A local average in the hard-core lattice gas on the honeycomb lattice with two types of bond

The infinite honeycomb lattice has sites A and B in each cell (x,y). With a bare letter meaning cell 0, the bonds of type 1 are the translates of A–B and A–B(−1,0); those of type 2 are the translates of A–B(0,−1). Each site holds n = 0 or 1 particles. The Boltzmann weight has a factor (1 − nᵢnⱼ) for each bond of type 1 and 3^(nᵢnⱼ) for each bond of type 2. Bound ⟨nᵢ⟩ on site A, averaged over the lattice's symmetries, in any periodic Gibbs state.

Bounds are rounded outwards (lower ones down, upper ones up), and the gaps between them come from the printed numbers.

Averaging over lattice symmetries keeps a state Gibbs. In a Gibbs state any finite set of free sites has Boltzmann probabilities given its boundary (the Dobrushin–Lanford–Ruelle equations), but the boundary's distribution is unknown. So any quantity's average lies between its least and greatest conditional mean, and terms that average to zero by symmetry may be added to it first. The tables give these conditional means, with one boundary state for each distinct row of means, and in each ⟨X⟩ is the wanted average. Boundary states that break an exclusion, or leave the free sites no allowed state, cannot occur and are left out.

Let site 0 = A be free, with the boundary 1 = B, 2 = B(−1,0), 3 = B(0,−1). Take X = n₀, Y = (n₁ + n₂)/2 and V = n₃. By symmetry ⟨X⟩ = ⟨Y⟩ and ⟨X⟩ = ⟨V⟩.
boundary | odds 0:1 | X | Y | V | X − (1/2)(X − Y) | X − (2/5)(X − Y) + (1/5)(X − V)
000 | 1:1 | 1/2 | 0 | 0 | 1/4 | 2/5
001 | 1:3 | 3/4 | 0 | 1 | 0.375 | 2/5
010 | 1:0 | 0 | 1/2 | 0 | 1/4 | 0.200
011 | 1:0 | 0 | 1/2 | 1 | 1/4 | 0
110 | 1:0 | 0 | 1 | 0 | 0.500 | 2/5
111 | 1:0 | 0 | 1 | 1 | 0.500 | 0.200
X − (1/2)(X − Y) is least at 000, 010 and 011, so ⟨X⟩ ≥ 1/4. X − (2/5)(X − Y) + (1/5)(X − V) is greatest at 000, 001 and 110, so ⟨X⟩ ≤ 2/5.

Let sites 0 = B(−1,0) and 1 = A be free, with the boundary 2 = A(−1,0), 3 = A(−1,1), 4 = B, 5 = B(0,−1). Take X = (n₀ + n₁)/2, Y = (n₂ + n₄)/2 and V = (n₂ + n₃ + n₄ + n₅)/4. By symmetry ⟨X⟩ = ⟨Y⟩ and ⟨X⟩ = ⟨V⟩.
boundary | odds 00:01:10 | X | Y | V | X − (1/4)(X − Y) | X − (5/11)(X − Y) + (6/11)(X − V)
0000 | 1:1:1 | 1/3 | 0 | 0 | 1/4 | 4/11
0001 | 1:3:1 | 2/5 | 0 | 1/4 | 0.300 | 0.300
0010 | 1:0:1 | 1/4 | 1/2 | 1/4 | 0.313 | 4/11
0011 | 1:0:1 | 1/4 | 1/2 | 1/2 | 0.313 | 0.227
0101 | 1:3:3 | 3/7 | 0 | 1/2 | 0.321 | 0.195
0110 | 1:0:3 | 3/8 | 1/2 | 1/2 | 0.406 | 4/11
0111 | 1:0:3 | 3/8 | 1/2 | 3/4 | 0.406 | 0.227
1010 | 1:0:0 | 0 | 1 | 1/2 | 1/4 | 0.182
1011 | 1:0:0 | 0 | 1 | 3/4 | 1/4 | 0.045
1111 | 1:0:0 | 0 | 1 | 1 | 1/4 | −0.091
X − (1/4)(X − Y) is least at 0000, 1010 and two other rows, so ⟨X⟩ ≥ 1/4. X − (5/11)(X − Y) + (6/11)(X − V) is greatest at 0000, 0010 and 0110, so ⟨X⟩ ≤ 4/11.

Let sites 0 = A, 1 = B and 2 = A(1,0) be free, with the boundary 3 = B(−1,0), 4 = B(0,−1), 5 = A(0,1), 6 = B(1,0), 7 = B(1,−1). Take X = (n₀ + n₂)/2, Y = n₁, V = n₅ and W = (n₃ + n₆)/2. By symmetry ⟨X⟩ = ⟨Y⟩, ⟨Y⟩ = ⟨V⟩ and ⟨X⟩ = ⟨W⟩.
boundary | odds 000:001:010:100:101 | X | Y | V | W | X − (3/7)(X − Y) + (1/18)(Y − V) − (2/21)(X − W) | X − (13/19)(X − Y) + (8/35)(Y − V) + (2/19)(X − W)
00000 | 1:1:1:1:1 | 2/5 | 1/5 | 0 | 0 | 181/630 | 0.351
00001 | 1:3:1:1:3 | 5/9 | 1/9 | 0 | 0 | 0.318 | 0.335
00010 | 1:0:1:1:0 | 1/6 | 1/3 | 0 | 1/2 | 0.288 | 0.322
00100 | 1:1:3:1:1 | 2/7 | 3/7 | 1 | 0 | 0.288 | 0.283
00101 | 1:3:3:1:3 | 5/11 | 3/11 | 1 | 0 | 0.293 | 0.212
00110 | 1:0:3:1:0 | 1/10 | 3/5 | 1 | 1/2 | 0.330 | 0.309
01001 | 1:3:1:3:9 | 12/17 | 1/17 | 0 | 0 | 0.365 | 0.351
01010 | 1:0:1:3:0 | 3/10 | 1/5 | 0 | 1/2 | 181/630 | 0.256
01101 | 1:3:3:3:9 | 12/19 | 3/19 | 1 | 0 | 0.322 | 0.181
01110 | 1:0:3:3:0 | 3/14 | 3/7 | 1 | 1/2 | 0.302 | 0.200
10010 | 1:0:1:0:0 | 0 | 1/2 | 0 | 1 | 0.337 | 467/1330
10110 | 1:0:3:0:0 | 0 | 3/4 | 1 | 1 | 0.403 | 0.351
X − (3/7)(X − Y) + (1/18)(Y − V) − (2/21)(X − W) is least at 00000 and 01010, so ⟨X⟩ ≥ 181/630. X − (13/19)(X − Y) + (8/35)(Y − V) + (2/19)(X − W) is greatest at 10010, so ⟨X⟩ ≤ 467/1330.

Using every such identity gives a linear program for the boundary states' probabilities. Each row below adds one set of free sites, which replaces any that it contains. Gaps are relative to |⟨nᵢ⟩|, which is 0.316 at the last row's midpoint.
region added | unknowns | ⟨nᵢ⟩ ≥ | ⟨nᵢ⟩ ≤ | gap | time
each single site | 6 | 0.250 | 0.400 | 47% | 0.01 s
B(0,−1), A | 7 | 0.250 | 0.400 | 47% | <0.01 s
B(−1,0), A | 17 | 0.263 | 0.364 | 32% | 0.01 s
A, B, A(1,0) | 27 | 0.291 | 0.338 | 15% | 0.02 s
A, B, A(0,1) | 52 | 0.291 | 0.338 | 15% | 0.04 s
A, B, A(1,0), A(0,1) | 36 | 0.291 | 0.338 | 15% | 0.02 s
B(0,−1), A(1,−1), B(1,−1), A, A(1,0) | 76 | 0.298 | 0.338 | 13% | 0.06 s
B(0,−1), A(1,−1), B(1,−1), A, B, A(1,0) | 60 | 0.299 | 0.338 | 12% | 0.03 s
B(0,−1), A(1,−1), B(1,−1), A, B, A(1,0), A(0,1) | 72 | 0.300 | 0.331 | 9.8% | 0.06 s
B(1,−2), B(0,−1), A(1,−1), B(1,−1), A, B, A(1,0), A(0,1) | 76 | 0.300 | 0.331 | 9.8% | 0.08 s

In row 9, the range is [0.111, 0.667] from one region and its own symmetries alone, [0.292, 0.340] with identities between single sites and [0.299, 0.331] with those between pairs. With the weight 3^(nᵢnⱼ) changed to w^(nᵢnⱼ), row 9 gives [0.282, 0.300] at w = 3/2, [0.290, 0.311] at w = 2, [0.312, 0.362] at w = 5 and [0.322, 0.394] at w = 8.